The muonic molecule ppμ with rounded masses: bounding the mean distance between particles 1 and 2 from both sides by a moment bootstrap

Particles 1, 2 and 3 move with masses 9, 9 and 1 and charges 1, 1 and −1, and their centre of mass is at rest. The distances of 1 and 2 from 3 are a and b, and from each other u. Throughout, ∇² stands for Σ∇ᵢ²/mᵢ and ∇f·∇g for Σ∇ᵢf·∇ᵢg/mᵢ, summed over the moving particles. E is the ground-state energy. In units with ħ = 1, in which the Coulomb energy of unit charges at unit distance is 1,
  H = −∇²/2 + V, with V = −1/a − 1/b + 1/u.
Take it as known from a trial state that E ≤ −0.49524. The trial state's other means are not bounds, however. The task is to bound the mean distance between particles 1 and 2 in the exact state, without a basis set.

Use Hylleraas's coordinates s = a + b, t = a − b and u. Let p = ab, and let c = (a² + b² − u²)/(2ab) be the cosine of the angle at 3. So V = 1/u − s/p, and the configurations are |t| ≤ u ≤ s. The lowest state is unique and has no nodes, so it is a function of s, t and u that is even in t. With Δ = ∇²,
  |∇s|² = 20/9 + 2c, |∇t|² = 20/9 − 2c, |∇u|² = 2/9, ∇s·∇t = 0, ∇s·∇u = s(1 − c)/(9u), ∇t·∇u = t(1 + c)/(9u), Δs = 20s/(9p), Δt = −20t/(9p), Δu = 4/(9u).
The quantity to bound is the mean of O = u. In the trial state, which comes from a large variational calculation, this mean is about 3.3 (computed).

Let ψ be the lowest state, ⟨X⟩ the mean of X with weight |ψ|², and g = ∇ ln ψ. For any function f, ⟨f(H − E)⟩ = 0, which after integrating by parts reads
  ⟨f|g|²/2 + f(V − E) − Δf/4⟩ = 0.
For any vector field Y, integrating by parts gives
  ⟨Y·g + div Y/2⟩ = 0,
where div(h∇v) = ∇h·∇v + hΔv. Here Y and ∇f must stay bounded near the charges, have no jumps, and grow at most like a power, so that no boundary term is left. The bootstrap keeps a few of these identities, forgets that they come from a wave function, and allows any probability distribution of the configuration and of g that satisfies them. The bound is the most extreme mean of any allowed distribution. An identity that this distribution already satisfies can't improve it alone. One that it violates may not either, if other distributions tie with it. To prove a bound, add the identities with multipliers, so that f and Y become sums, and κ multiplies the virial theorem, ⟨|g|²/2 − V′/2⟩ = 0, where V′ is the derivative of V with respect to a dilation, which multiplies each term by its degree in length. Completing the square in g gives
  ⟨f(V − E) − κV′/2 − Δf/4 + div Y/2 − |Y|²/(2(f + κ))⟩ ≤ 0, provided that f ≥ 0 and f + κ ≥ 0.
As f ≥ 0, this stays true with E raised to −0.49524. Call the function in these brackets U. Then if O + U ≥ C everywhere, ⟨O⟩ ≥ C, and if O − U ≤ C everywhere, ⟨O⟩ ≤ C. “Proved” means that this was verified rigorously for all configurations by Bernstein subdivision. Proved bounds are rounded outwards. Limits are for ε → 0⁺, and a vanishing probability can still add to a mean that is large there. The distributions are rounded, so they meet even the kept identities only to within about 3% of their terms.

Each round scans a list of 25 simple identities for single additions, taking each f with its matching Y. It also looks for groups, by adding all the identities up to some degree and, if they gain, dropping the least useful in turn. It sets aside additions that gain too little, are numerically doubtful, or would bring more than 8 new identities or 18 in all. Of the rest it keeps the one with the largest estimate of ln(old gap/new gap)/(n + 1), even if another has a better bound. Here n is the number of identities added, and the gap is to the trial state's mean of O. Any other additions shown are picked afterwards, and only if their bounds are worse and don't nearly tie. The tests on the distributions also come afterwards, and play no part in the choice.

First the lower bound. Start with (1) and (2):
  (1) f = 1: ⟨|g|²⟩/2 + ⟨1/u⟩ − ⟨s/p⟩ − E = 0.
  (2) Y = ∇s: ⟨∇s·g⟩ + 10⟨s/p⟩/9 = 0.
With f = 0.66 and Y = 0.6∇s, ⟨O⟩ ≥ 0.8 is proved.
The allowed distribution with the smallest ⟨O⟩ is about this one (computed), which no wave function has:
  probability 1 at s = 1/ε + 0.8, t = 0.5, u = 0.8 (both far away, in the same direction from 3), with g = −0.909∇s
  probability 1.7ε at s = 5 + ε, t = 5, u = 5 (particle 2 at 3, in line on the same side of 3), with g = −0.909∇s

Round 1. Some of the candidate identities, tested on this distribution with E = −0.49524:
  (3) f = u: ⟨u|g|²⟩/2 − ⟨1/u⟩/9 + 1 − ⟨su/p⟩ − E⟨u⟩ = 0.
    Here the left side is 1.4 − 0.1 + 1.0 − 17.0 + 0.4 ≈ −14.3.
  (4) Y = t∇t: ⟨t∇t·g⟩ + 10/9 − 10⟨t²/p⟩/9 − ⟨c⟩ = 0.
    Here the left side is 0 + 1.1 − 18.9 − 1.0 ≈ −18.8.
  (5) The virial theorem, from ⟨[H, G]⟩ = 0 for the generator G of dilations: ⟨|g|²⟩/2 + ⟨1/u⟩/2 − ⟨s/p⟩/2 = 0.
    Here the left side is 1.74 + 0.63 − 1.70 ≈ 0.67.
  (6) Y = u∇u: ⟨u∇u·g⟩ + 1/3 = 0.
    Here the left side is 0 + 0.333 ≈ 0.333.
  (7) f = s: ⟨s|g|²⟩/2 + ⟨s/u⟩ − 5⟨s/p⟩/9 − ⟨s²/p⟩ − E⟨s⟩ = 0.
    Here the left side tends to +∞.
  (8) Y = s∇s: ⟨s∇s·g⟩ + 10/9 + 10⟨s²/p⟩/9 + ⟨c⟩ = 0.
    Here the left side tends to −∞.
Adding identities to those kept so far would give (computed):
  (5): ⟨O⟩ ≥ 1.18
  (3), (4), (5) and (6): ⟨O⟩ ≥ 1.78
  (7) and (8): no gain (meaning under about 1% of what is left to gain)
Keep (3), (4), (5) and (6). Leaving one of them out would give, for example (computed):
  (3), (4) and (5) alone: ⟨O⟩ ≥ 1.49
  (3), (4) and (6) alone: ⟨O⟩ ≥ 1.52
With f = 1.3 + 0.44u, Y = 2.6∇s − 0.4t∇t + 1.3u∇u and κ = 3, ⟨O⟩ ≥ 1.77 is proved.

Round 2. Some of the candidate identities:
  (9) f = su: ⟨su|g|²⟩/2 + ⟨s(c − 3)/u⟩/18 + ⟨s⟩ − 5⟨su/p⟩/9 − ⟨s²u/p⟩ − E⟨su⟩ = 0.
  (10) Y = su∇s: ⟨su∇s·g⟩ + ⟨s²(1 − c)/u⟩/18 + 10⟨u⟩/9 + 10⟨s²u/p⟩/9 + ⟨uc⟩ = 0.
  (11) Y = ∇u: ⟨∇u·g⟩ + 2⟨1/u⟩/9 = 0.
  (12) Y = st∇t: ⟨st∇t·g⟩ + 10⟨s⟩/9 − 10⟨st²/p⟩/9 − ⟨sc⟩ = 0.
  (13) f = s²: ⟨s²|g|²⟩/2 − 10/9 + ⟨s²/u⟩ − 10⟨s²/p⟩/9 − ⟨c⟩ − ⟨s³/p⟩ − E⟨s²⟩ = 0.
  (14) Y = s²∇s: ⟨s²∇s·g⟩ + 20⟨s⟩/9 + 10⟨s³/p⟩/9 + 2⟨sc⟩ = 0.
Adding identities to those kept so far would give (computed):
  (9) and (10): no gain
  (7), (8), (9), (10), (11) and (12): ⟨O⟩ ≥ 2.39
  (11): no gain
  (13) and (14): no gain
Keep (7), (8), (9), (10), (11) and (12). Leaving one of them out would give, for example (computed):
  (7), (8), (9), (10) and (11) alone: ⟨O⟩ ≥ 1.87
  (7), (8), (9), (11) and (12) alone: ⟨O⟩ ≥ 1.87
With f = s − 0.004u + 0.44su, Y = (3.65 + 0.8s + 0.2su)∇s + (−0.5t − 0.2st)∇t + (6.2u − 10)∇u and κ = 7, ⟨O⟩ ≥ 2.36 is proved.
One more round was tried, but did not end in a better proved bound.

Now the upper bound. Start with (1) and (2).
No bound is found with these alone, so the search first adds (3), (4) and (15):
  (15) Y = u∇s: ⟨u∇s·g⟩ + ⟨s(1 − c)/u⟩/18 + 10⟨su/p⟩/9 = 0.
With f = 4.5 + 24.4u and Y = (10 + 11u)∇s − 11t∇t, ⟨O⟩ ≤ 10.9 is proved.
The allowed distribution with the largest ⟨O⟩ is about this one (computed), which no wave function has:
  probability 0.743 at s = 10.75, t = 8.85, u = 9.67 (79° apart as seen from 3), with g = −0.484∇s + 0.405∇t
  probability 0.24 at s = 11.4, t = 9.36, u = 10.18 (76° apart as seen from 3), with g = −0.482∇s + 0.407∇t
  probability 0.014 at s = 1.6, t = 0, u = 1.6 (in line on opposite sides of 3), with g = −0.634∇s
  probability 0.003 at s = 1/ε + 0.05, t = 0.05, u = 0.05 (both far away, in line on the same side of 3), with g = −1.84∇s + 0.096∇t
  probability 0.87ε² at s = 1/ε² + 1/ε, t = 1/ε², u = 1/ε² + 1/ε (both far away, in line on opposite sides of 3), with g = −0.451∇s + 0.451∇t

Round 1. Some of the candidate identities, tested on this distribution with E = −0.49524:
  (11) as above.
    Here the left side is −0.0004 + 0.0376 ≈ 0.0372.
  (16) f = u²: ⟨u²|g|²⟩/2 − 1/3 + ⟨u⟩ − ⟨su²/p⟩ − E⟨u²⟩ = 0.
    Here the left side tends to +∞.
  (17) Y = u²∇s: ⟨u²∇s·g⟩ + ⟨s(1 − c)⟩/9 + 10⟨su²/p⟩/9 = 0.
    Here the left side tends to −∞.
  (18) Y = u²∇u: ⟨u²∇u·g⟩ + 4⟨u⟩/9 = 0.
    Here the left side tends to −∞.
  (19) Y = tu∇t: ⟨tu∇t·g⟩ + ⟨t²(1 + c)/u⟩/18 + 10⟨u⟩/9 − 10⟨t²u/p⟩/9 − ⟨uc⟩ = 0.
    Here the left side tends to +∞.
  (20) f = t²: ⟨t²|g|²⟩/2 − 10/9 + ⟨t²/u⟩ + 10⟨t²/p⟩/9 + ⟨c⟩ − ⟨st²/p⟩ − E⟨t²⟩ = 0.
    Here the left side tends to +∞.
  (21) Y = t²∇s: ⟨t²∇s·g⟩ + 10⟨st²/p⟩/9 = 0.
    Here the left side tends to −∞.
  (6) as above.
    Here the left side is −0.075 + 0.333 ≈ 0.258.
  (5) as above.
    Here the left side is 0.471 + 0.085 − 0.576 ≈ −0.020.
Adding identities to those kept so far would give (computed):
  (11), (16), (17), (18), (19), (20) and (21): ⟨O⟩ ≤ 4.3
  (6): ⟨O⟩ ≤ 10.2
  (11): ⟨O⟩ ≤ 10.2
  (5): no gain
Keep (11), (16), (17), (18), (19), (20) and (21). Leaving one of them out would give, for example (computed):
  (11), (16), (17), (18), (19) and (21) alone: ⟨O⟩ ≤ 9.1
  (11), (16), (17), (18), (19) and (20) alone: ⟨O⟩ ≤ 8.3
With f = 5.3 + 4u + 1.25t² + 1.31u² and Y = (5.4 + 2u + 0.65t² + 0.56u²)∇s + (−0.4t − 1.1tu)∇t + (1.2u² − 13)∇u, ⟨O⟩ ≤ 4.36 is proved.
The allowed distribution with the largest ⟨O⟩ is about this one (computed), which no wave function has:
  probability 0.4207 at s = 7.09, t = 4.26, u = 5.97 (95° apart as seen from 3), with g = −0.498∇s + 0.301∇t − 0.302∇u
  probability 0.38 at s = 3.57, t = 0, u = 2.73 (100° apart as seen from 3), with g = −0.579∇s + 0.16∇u
  probability 0.17 at s = 5.36, t = 4.19, u = 4.19 (in line on the same side of 3), with g = −0.523∇s + 0.313∇t − 0.12∇u
  probability 0.029 at s = 2.7, t = 1.2, u = 1.2 (in line on the same side of 3), with g = −0.692∇s + 0.15∇t + 0.818∇u
  probability 0.0003 at s = 1/ε + 0.5, t = 0, u = 0.5 (both far away, in the same direction from 3), with g = −0.857∇s + 1.67∇u
  probability 27ε² at s = 1.1/ε, t = 0, u = 0.1/ε (both far away, 10° apart as seen from 3), with g = −0.427∇s − 0.916∇u
  probability 0.00015ε at s = 50 + ε, t = 50, u = 50 (particle 2 at 3, in line on the same side of 3), with g = −0.474∇s + 0.419∇t − 0.452∇u

Round 2. Some of the candidate identities, tested on this distribution with E = −0.49524:
  (7) as above.
    Here the left side tends to +∞.
  (13) as above.
    Here the left side tends to +∞.
  (5) as above.
    Here the left side is 0.410 + 0.138 − 0.589 ≈ −0.041.
  (10) as above.
    Here the left side tends to −∞.
  (8) as above.
    Here the left side tends to −∞.
Adding identities to those kept so far would give (computed):
  (5): ⟨O⟩ ≤ 4.17
  (7) and (8): no gain
  (5), (7), (10) and (13): ⟨O⟩ ≤ 3.80
Keep (5), (7), (10) and (13). Leaving one of them out would give, for example (computed):
  (5), (7) and (13) alone: ⟨O⟩ ≤ 4.12
  (7), (10) and (13) alone: ⟨O⟩ ≤ 3.92
With f = 9.4 − 0.7s + 5.56u + 0.1s² + 1.35t² + 1.238u², Y = (6.11 + 2.36u + 0.16su + 0.7t² + 0.42u²)∇s + (−0.8t − 1.14tu)∇t + (1.36u² − 10)∇u and κ = −4.5, ⟨O⟩ ≤ 3.83 is proved.
One more round was tried, but did not end in a better proved bound.

Together, 2.36 ≤ ⟨O⟩ ≤ 3.83.